Order of two Bloch levels at Y in a rectangular lattice with plane group p2mg

A particle in the infinite continuum has H = −∇² + V, with

V = −0.8 C₁ − C₂
C₁ = cos y
C₂ = sin x sin y

The coordinates are the phases bᵢ·r of the cell's reciprocal basis, so ∇² = ∂x² + 2∂y², with energies in units of ħ²b₁²/2m. Reciprocal vectors G = (h, j) have integer entries, and |G|² = h² + 2j².

At Bloch vector k = (0, 1/2), sector A is even under (x, y) → (−x + π, y) and (x + π, −y). Sector B is even under (−x + π, y), and odd under (x + π, −y). Bound their lowest levels, E_A and E_B, and Δ = E_B − E_A.

Bounds are rounded outwards (lower ones down, upper ones up). Percentages, and bounds on Δ for this V, come from the printed numbers.

Term by term V ≥ −(0.8×1 + 1×1) = −1.8, and subdividing the cell proves V ≥ v = −1.29.

Sector A has symmetrized waves of kinetic energy 0.5, 1.5, 4.5, …, of which six are needed.

function | kinetic energy t | mean square
f₁ = cos(y/2) | 0.5 | 1/2
f₂ = sin x sin(y/2) | 1.5 | 1/4
f₃ = cos 2x cos(y/2) | 4.5 | 1/4
f₄ = cos(3y/2) | 4.5 | 1/2
f₅ = sin x sin(3y/2) | 5.5 | 1/4
f₆ = cos 2x cos(3y/2) | 8.5 | 1/4

C₁f₁ = (1/2) f₁ + (1/2) f₄
C₂f₁ = (1/2) f₂ + (1/2) f₅
Vf₁ = −0.4 f₁ − 0.5 f₂ − 0.4 f₄ − 0.5 f₅
C₁f₂ = −(1/2) f₂ + (1/2) f₅
C₂f₂ = (1/4) f₁ − (1/4) f₃ − (1/4) f₄ + (1/4) f₆
Vf₂ = −0.25 f₁ + 0.4 f₂ + 0.25 f₃ + 0.25 f₄ − 0.4 f₅ − 0.25 f₆

So f₁ has energy θ = 0.5 − 0.4 = 0.1, and squared couplings (after normalization) w₂ = 0.5²/2 = 0.125, w₄ = 0.4² = 0.16 and w₅ = 0.5²/2 = 0.125. Orthogonal to f₁ and f₂, H ≥ t + v ≥ 4.5 − 1.29 = 3.21. So E = −0.043 is a lower bound if the Schur complement of H − E on f₁ and f₂ is nonnegative. Each other function lowers that by at most the product of its couplings over t + v − E, which leaves 1/2 × [[a, b], [b, c]], with
a = 0.143 − 0.16/3.253 − 0.125/4.253 ≥ 0.0644
c = 0.9715 − 0.09375/3.253 − 0.08/4.253 − 0.03125/7.253 ≥ 0.9195
|b| = |−0.25 + 0.1/3.253 − 0.1/4.253| ≤ 0.2428
As a > 0 and ac ≥ b², E_A ≥ −0.043. From above, f₁ + u f₂ has energy (0.1 − 0.5 u + 0.95 u²)/(1 + 0.5 u²), and u = 0.27 gives E_A ≤ 0.034.

Sector B starts at t = 0.5, 1.5, 4.5, …, of which six are needed.

function | t | mean square
g₁ = sin(y/2) | 0.5 | 1/2
g₂ = sin x cos(y/2) | 1.5 | 1/4
g₃ = cos 2x sin(y/2) | 4.5 | 1/4
g₄ = sin(3y/2) | 4.5 | 1/2
g₅ = sin x cos(3y/2) | 5.5 | 1/4
g₆ = cos 2x sin(3y/2) | 8.5 | 1/4

C₁g₁ = −(1/2) g₁ + (1/2) g₄
C₂g₁ = (1/2) g₂ − (1/2) g₅
Vg₁ = 0.4 g₁ − 0.5 g₂ − 0.4 g₄ + 0.5 g₅
C₁g₂ = (1/2) g₂ + (1/2) g₅
C₂g₂ = (1/4) g₁ − (1/4) g₃ + (1/4) g₄ − (1/4) g₆
Vg₂ = −0.25 g₁ − 0.4 g₂ + 0.25 g₃ − 0.25 g₄ − 0.4 g₅ + 0.25 g₆

Here θ = 0.5 + 0.4 = 0.9, and w₂ = 0.5²/2 = 0.125, w₄ = 0.4² = 0.16 and w₅ = 0.5²/2 = 0.125. Keeping g₁ and g₂, with E = 0.514 below 4.5 − 1.29:
a = 0.386 − 0.16/2.696 − 0.125/3.696 ≥ 0.2928
c = 0.293 − 0.09375/2.696 − 0.08/3.696 − 0.03125/6.696 ≥ 0.2319
|b| = |−0.25 − 0.1/2.696 + 0.1/3.696| ≤ 0.2601
As a > 0 and ac ≥ b², E_B ≥ 0.514. From above, g₁ + u g₂ has energy (0.9 − 0.5 u + 0.55 u²)/(1 + 0.5 u²), and u = 1.1 gives E_B ≤ 0.633.

So far 0.48 ≤ Δ ≤ 0.676, which already puts A lower. Now let P project on a sector's n functions of least kinetic energy, listed above or not. Ritz's upper bound ignores the rest. Schur's lower bound keeps the couplings to them, but lowers V to −1.29 among them. Aronszajn's lowers W = V + 1.29 ≥ 0 to WP(PWP)⁻¹PW, and also bounds the second level, which Temple's inequality needs.

sector | n | Ritz (upper) | Schur | Aronszajn | Temple | (upper − best lower)/splitting | time
A | 1 | 0.10 | −0.25 | −0.18 | −0.85 | 49% | 4 ms
A | 4 | 0.009 | −0.035 | −0.030 | −0.090 | 6.8% | 3 ms
A | 10 | −0.024295 | −0.024326 | −0.024325 | −0.024540 | 0.0052% | 3 ms
A | 22 | −0.02432282 | −0.02432283 | −0.02432283 | −0.02432283 | 1.7×10⁻⁶% | 4 ms
B | 1 | 0.90 | 0.04 | 0.11 | −6.02 | 137% | 3 ms
B | 4 | 0.5554 | 0.5501 | 0.5503 | 0.5064 | 0.89% | 3 ms
B | 10 | 0.5509843 | 0.5509794 | 0.5509795 | 0.5508721 | 0.00083% | 3 ms

Hence 0.57530232 ≤ Δ ≤ 0.57530713, and A is lower. Among all the levels at this k (uncertified), E_A is band 1 and E_B is band 2.

First-order perturbation theory gives Δ = 0.8. Second order gives 0.1 − 0.125/1 − 0.16/4 − 0.125/5 ≈ −0.090 for A, which is provably too low, by about 11% of |Δ|. For B it gives 0.9 − 0.125/1 − 0.16/4 − 0.125/5 ≈ 0.710, which is provably too high, by about 28% of |Δ|.

With λV in place of V, second order predicts Δ ≈ 0.8 λ.

λ | predicted | certified Δ
−1 | −0.800 | [−0.576, −0.575]
0.25 | 0.200 | [0.196, 0.197]
0.5 | 0.400 | [0.370, 0.371]
1 | 0.800 | [0.575, 0.576]
2 | 1.60 | [0.611, 0.612]
4 | 3.20 | [0.483, 0.484]